Ground-state bootstrap of two planar rotors with cosine coupling

The angles φⱼ have period 2π, and nⱼ = −i ∂/∂φⱼ has no cut-off. H = n₁² + n₂² + V, with
  V = −4 cos φ₁ − 4 cos φ₂ − 4 cos(φ₁ − φ₂).
Bound the ground energy E₀ on both sides.

Bounds, including derived ones, are rounded outwards (lower ones down, upper ones up). Gaps and growth factors come from the printed numbers.

The ground state is invariant under (φ₁, φ₂) → (−φ₁, −φ₂) and (φ₁, φ₂) → (φ₂, φ₁). For an angle θ, write i[H, θ] = 2κm with [θ, m] = i, and V′ = i[m, V]. The stationarity of m sin tθ is the recursion 2κt⟨m cos tθ m⟩ = ⟨V′ sin tθ⟩ − ½κt³⟨cos tθ⟩. For instance, at t = 1:
  θ = φ₁: κ = 1, m = n₁, V′ = 4 sin φ₁ + 4 sin(φ₁ − φ₂)
    ⟨m cos θ m⟩ = 1 − 0.25⟨cos φ₁⟩ + ⟨cos φ₂⟩ − ⟨cos 2φ₁⟩ − ⟨cos(2φ₁ − φ₂)⟩
  θ = φ₁ − φ₂: κ = 2, m = 0.5n₁ − 0.5n₂, V′ = 2 sin φ₁ − 2 sin φ₂ + 4 sin(φ₁ − φ₂)
    ⟨m cos θ m⟩ = 0.5 + 0.25⟨cos φ₁⟩ + 0.25⟨cos φ₂⟩ − 0.25⟨cos(φ₁ − φ₂)⟩ − 0.25⟨cos(2φ₁ − φ₂)⟩ − 0.25⟨cos(φ₁ − 2φ₂)⟩ − 0.5⟨cos(2φ₁ − 2φ₂)⟩

For a real periodic F, H is the local energy ε = (H exp F)/exp F plus a positive form in the operators ∂ⱼ − ∂ⱼF. Take
  F = 1.3 cos φ₁ + 1.3 cos φ₂ + 0.5 cos(φ₁ − φ₂)
  ∂₁F = −1.3 sin φ₁ − 0.5 sin(φ₁ − φ₂)
  ∂₂F = −1.3 sin φ₂ + 0.5 sin(φ₁ − φ₂)
  ε = −1.94 − 3.35 cos φ₁ − 3.35 cos φ₂ + 0.845 cos 2φ₁ − 3 cos(φ₁ − φ₂) + 0.845 cos 2φ₂ + 0.65 cos(2φ₁ − φ₂) + 0.65 cos(φ₁ − 2φ₂) + 0.25 cos(2φ₁ − 2φ₂)
A sum of squares proves ε ≥ −8.57, so E₀ ≥ −8.57. With more harmonics,
  F = 1.63 cos φ₁ + 1.63 cos φ₂ − 0.05 cos 2φ₁ + 0.76 cos(φ₁ − φ₂) − 0.05 cos 2φ₂ − 0.07 cos(2φ₁ − φ₂) − 0.07 cos(φ₁ − 2φ₂)
  ε = −3.269 − 3.3002 cos φ₁ − 3.3002 cos φ₂ + 1.24255 cos 2φ₁ + 0.1324 cos(φ₁ + φ₂) − 2.0236 cos(φ₁ − φ₂) + 1.24255 cos 2φ₂ − 0.163 cos 3φ₁ − 0.007 cos(2φ₁ + φ₂) + 0.8888 cos(2φ₁ − φ₂) − 0.007 cos(φ₁ + 2φ₂) + 0.8888 cos(φ₁ − 2φ₂) − 0.163 cos 3φ₂ + 0.005 cos 4φ₁ − 0.3042 cos(3φ₁ − φ₂) + 0.3494 cos(2φ₁ − 2φ₂) − 0.3042 cos(φ₁ − 3φ₂) + 0.005 cos 4φ₂ + 0.014 cos(4φ₁ − φ₂) − 0.1526 cos(3φ₁ − 2φ₂) − 0.1526 cos(2φ₁ − 3φ₂) + 0.014 cos(φ₁ − 4φ₂) + 0.01225 cos(4φ₁ − 2φ₂) + 0.0196 cos(3φ₁ − 3φ₂) + 0.01225 cos(2φ₁ − 4φ₂)
Now ε ≥ −8.396, so E₀ ≥ −8.396.

At level L, an operator O combines products of up to L of V's exponentials, and of up to L − 1 with one nⱼ. Every state has ⟨O†O⟩ ≥ 0, and the ground state is stationary and has ⟨O†[H, O]⟩ ≥ 0 too. The least and greatest ⟨H⟩ that they allow bound E₀, by exactly checked semidefinite duals. The gap is from the lower bound to the best trial energy, relative to the zero-point energy, E₀ − min V ≈ 3.70.

L | operators | lower, from ⟨O†O⟩ alone | lower | upper | gap | seconds
1 | 9 | −8.56 | −8.52 | none | 0.058 | 0.1
2 | 33 | −8.3129 | −8.3057 | −7.75 | 3.7×10⁻⁴ | 0.2
3 | 75 | −8.30514 | −8.304372 | −8.293 | 9.7×10⁻⁶ | 1

Trial states give E₀ ≤ −8.19 (a product state) and E₀ ≤ −8.304336 (all |nⱼ| ≤ 15). With constraints left out at level 2:

restriction | lower | distance from the best trial energy grows by
no exponential multiplies an nⱼ | −8.340 | ×26
only multiples of one term's angle | −8.3063 | ×1.4
no product of two exponentials | −8.3132 | ×6.5
no new operator uses φ₁ or φ₂ | −8.371 | ×49
no new operator uses φ₁ − φ₂ | −8.3067 | ×1.7

The constraints bound other means too. The last two columns are uncertified.

mean of | certified at level 2, with ⟨H⟩ ≤ the trial energy | an optimum of ⟨O†O⟩ ≥ 0 at level 1 | product state
cos(φ₁ − φ₂) | [0.79772, 0.79834] | 0.80 | 0.76
cos φ₁ | [0.85884, 0.85930] | 0.86 | 0.87
n₁² | [0.8789, 0.8816] | 0.76 | 0.90
n₁n₂ | [−0.2262, −0.2248] | −0.20 | 0 within 10⁻⁴

O = −sin φ₁ − sin φ₂ has zero mean, ⟨O[H, O]⟩ ≤ 1.547 and ⟨O²⟩ ≥ 0.568, so E₁ − E₀ ≤ 2.724 (diagonalization gives 2.616). The harmonic approximation min V + ½Σω, with min V ≈ −12 and ω ≈ 2.83, 4.90, gives −8.135, which is provably too high.